Casimir bounds for Fe₆ as a doubly bridged pair of triangles

All 6 sites are Fe³⁺ (s = 5/2). H = Σ J Sᵢ·Sⱼ over 8 bonds (model values, cm⁻¹):
J = 40 on 2–3, 4–5
J = 10 on 1–2, 1–3, 2–5, 3–4, 4–6, 5–6
Bound E₀, the lowest of its 46,656 energies, by splitting H into solvable pieces.

Bounds are rounded outwards (lower ones down, upper ones up). Gaps, the slack and its shares come from the printed numbers.

If H is a sum of pieces, E₀ is at least the sum of their lowest eigenvalues. S(A) sums the spins on the sites A, so S(A)² = Σ s(s+1) + 2Σ Sᵢ·Sⱼ. Two such spins of sizes a and b, coupled to c (written a ⊗ b → c), have S(A)·S(B) = [c(c+1) − a(a+1) − b(b+1)]/2. Images are under the 4 symmetries generated by (2 3)(4 5) and (1 6)(2 4)(3 5).

Minimizing each bond, E₀ ≥ −6×10×(5/2)×(5/2 + 1) − 2×40×(5/2)×(5/2 + 1) = −1225. That would need S₂·S(1,3,5) = −3×8.75 = −26.25, below its minimum −21.25.

A star is a site with some of its neighbours. A linear program shares the couplings among stars:
  5 S₂·S(1,3,5) ≥ −5×(5/2)×(15/2 + 1) = −106.25; likewise S₃·S(1,2,4), S₄·S(3,5,6) and S₅·S(2,4,6)
  5 S₂·S(1,3) ≥ −5×(5/2)×(5 + 1) = −75; likewise S₃·S(1,2), S₄·S(5,6) and S₅·S(4,6)
  20 S₂·S₃ ≥ −20×(5/2)×(5/2 + 1) = −175; likewise S₄·S₅
Pairs in several pieces get their full J: 2×5 = 10 on 1–2, 2–5; 20 + 4×5 = 40 on 2–3 (and pairs equivalent by symmetry). So E₀ ≥ −4×106.25 − 4×75 − 2×175 = −1075. No weights do better: ⟨Sᵢ·Sⱼ⟩ = −6.25 on 1–2, 1–3, 2–5, 3–4, 4–6, 5–6; −8.75 on 2–3, 4–5 obeys all such inequalities at this energy. But it makes S(1,2,3)² = 26.25 + 2×(−2×6.25 − 8.75) = −16.25, below its minimum 0.75.

Adding triangles:
  5 S(1,2,3)² ≥ 5×(1/2)×(3/2) = 3.75; likewise S(4,5,6)²
  5 S₂·S(3,5) ≥ −5×(5/2)×(5 + 1) = −75; likewise S₃·S(2,4), S₄·S(3,5) and S₅·S(2,4)
  20 S₂·S₃ ≥ −20×(5/2)×(5/2 + 1) = −175; likewise S₄·S₅
Pairs in several pieces get their full J: 20 + 10 + 2×5 = 40 on 2–3; 2×5 = 10 on 2–5 (and pairs equivalent by symmetry). Subtract the squares' s(s+1) terms, 30×8.75 = 262.5. So E₀ ≥ 2×3.75 − 4×75 − 2×175 − 262.5 = −905. Bicliques such as S(2,4)·S(3,5) gain nothing.

S(A)², S(B)² and S(A)·S(B) commute, so mixed pieces are solvable too, bonded or not:
  0.9 S(1,6)·S(2,3,4,5) + 2.8 S(2,3,4,5)² is least at 5 ⊗ 0 → 5: 0.9×0 + 2.8×0 = 0
  2.2 S(2,3)·S(1,4,5) + 3.1 S(2,3)² + 0.3 S(1,4,5)² is least at 3 ⊗ 15/2 → 9/2: 2.2×(−25.5) + 3.1×12 + 0.3×63.75 = 0.225 [2 images]
  6.9 S₁·S(2,3) + 12.05 S(2,3)² is least at 5/2 ⊗ 1 → 3/2: 6.9×(−3.5) + 12.05×2 = −0.05 [2 images]
  −1.5 S₁·S(4,5) + 1.75 S(4,5)² is least at 5/2 ⊗ 1 → 7/2: −1.5×2.5 + 1.75×2 = −0.25 [2 images]
  −10 S₂·S₄ ≥ −10×(5/2)×(5/2) = −62.5; likewise S₃·S₅
Pairs in several pieces get their full J: 6.9 + 2.2 + 0.9 = 10 on 1–2; 0.9 + 0.6 − 1.5 = 0 on 1–4; 24.1 + 6.2 + 5.6 + 3.5 + 0.6 = 40 on 2–3; 5.6 + 2×2.2 − 10 = 0 on 2–4; 5.6 + 2×2.2 = 10 on 2–5 (and pairs equivalent by symmetry). Subtract the squares' s(s+1) terms, 80.6×8.75 = 705.25. So E₀ ≥ 2×0.225 − 2×0.05 − 2×0.25 − 2×62.5 − 705.25 = −830.4.

Any state's mean energy bounds E₀ from above. A collinear state with 2, 4 down frustrates 1–3, 5–6 and gives −2×250 − 4×62.5 + 2×62.5 = −625. In a coupled state Sᵢ acts as gᵢS(A) (projection theorem), with g = 1 at first. Joining A to B adds the energy K times the product S(A)·S(B), where K = Σ J gᵢgⱼ over the bonds between them:
  Align S(1,6) to 5: g = 1/2.
  Align S(2,4) to 5: g = 1/2.
  Align S(3,5) to 5: g = 1/2.
  S(2,4) with S(3,5), 5 ⊗ 5 → 1: product (2 − 30 − 30)/2 = −29, K = 2×40×(1/2)×(1/2) + 2×10×(1/2)×(1/2) = 25, energy −725; g scales by 1/2 and 1/2.
  S(1,6) with S(2,3,4,5), 5 ⊗ 1 → 4: product (20 − 30 − 2)/2 = −6, K = 4×10×(1/4)×(1/2) = 5, energy −30.
So E₀ ≤ −725 − 30 = −755, with S = 4.

method | certified E₀ | relative gap to −792.19
8 bonds | ≥ −1225.00 | 55%
+ 18 stars | ≥ −1075.00 | 36%
+ 2 triangles | ≥ −905.00 | 14%
+ 1 biclique | ≥ −905.00 | 14%
9 pieces as above | ≥ −830.40 | 4.8%
best mixed pieces found (<0.1 s) | ≥ −830.21 | 4.8%
SDP, ⟨O†O⟩ ≥ 0 for O linear in the spins (6 moments, <0.1 s) | ≥ −896.88 | 13%
SDP, O quadratic (45 moments, <0.1 s) | ≥ −800.22 | 1.0%
collinear | ≤ −625.00 | 21%
coupled | ≤ −755.00 | 4.7%
diagonalization (blocks ≤ 609, 0.3 s) | −792.20 to −792.19 | 0

Uncertified ⟨Sᵢ·Sⱼ⟩, averaged over images, in the ground state (coupled state in brackets): −0.69 (−0.75) on 1–2, −8.04 (−7.25) on 2–3, −6.07 (−7.25) on 2–5. The last split's slack, −792.19 + 830.4 = 38.21, divides among its pieces by how far their means in that state (from unrounded correlations) exceed their minima:
piece | mean | minimum | share with images
−10 S₂·S₄ | −54.46 | −62.5 | 42%
6.9 S₁·S(2,3) + 12.05 S(2,3)² | 7.6 | −0.05 | 40%
2.2 S(2,3)·S(1,4,5) + 3.1 S(2,3)² + 0.3 S(1,4,5)² | 2.4 | 0.225 | 11%
−1.5 S₁·S(4,5) + 1.75 S(4,5)² | 0.67 | −0.25 | 5%
0.9 S(1,6)·S(2,3,4,5) + 2.8 S(2,3,4,5)² | 0.66 | 0 | 2%

Diagonalization finds S = 0 for the ground state, not the coupled state's 4. It puts other total spins, led by 1, above −791.49, so at least 0.7 cm⁻¹ higher.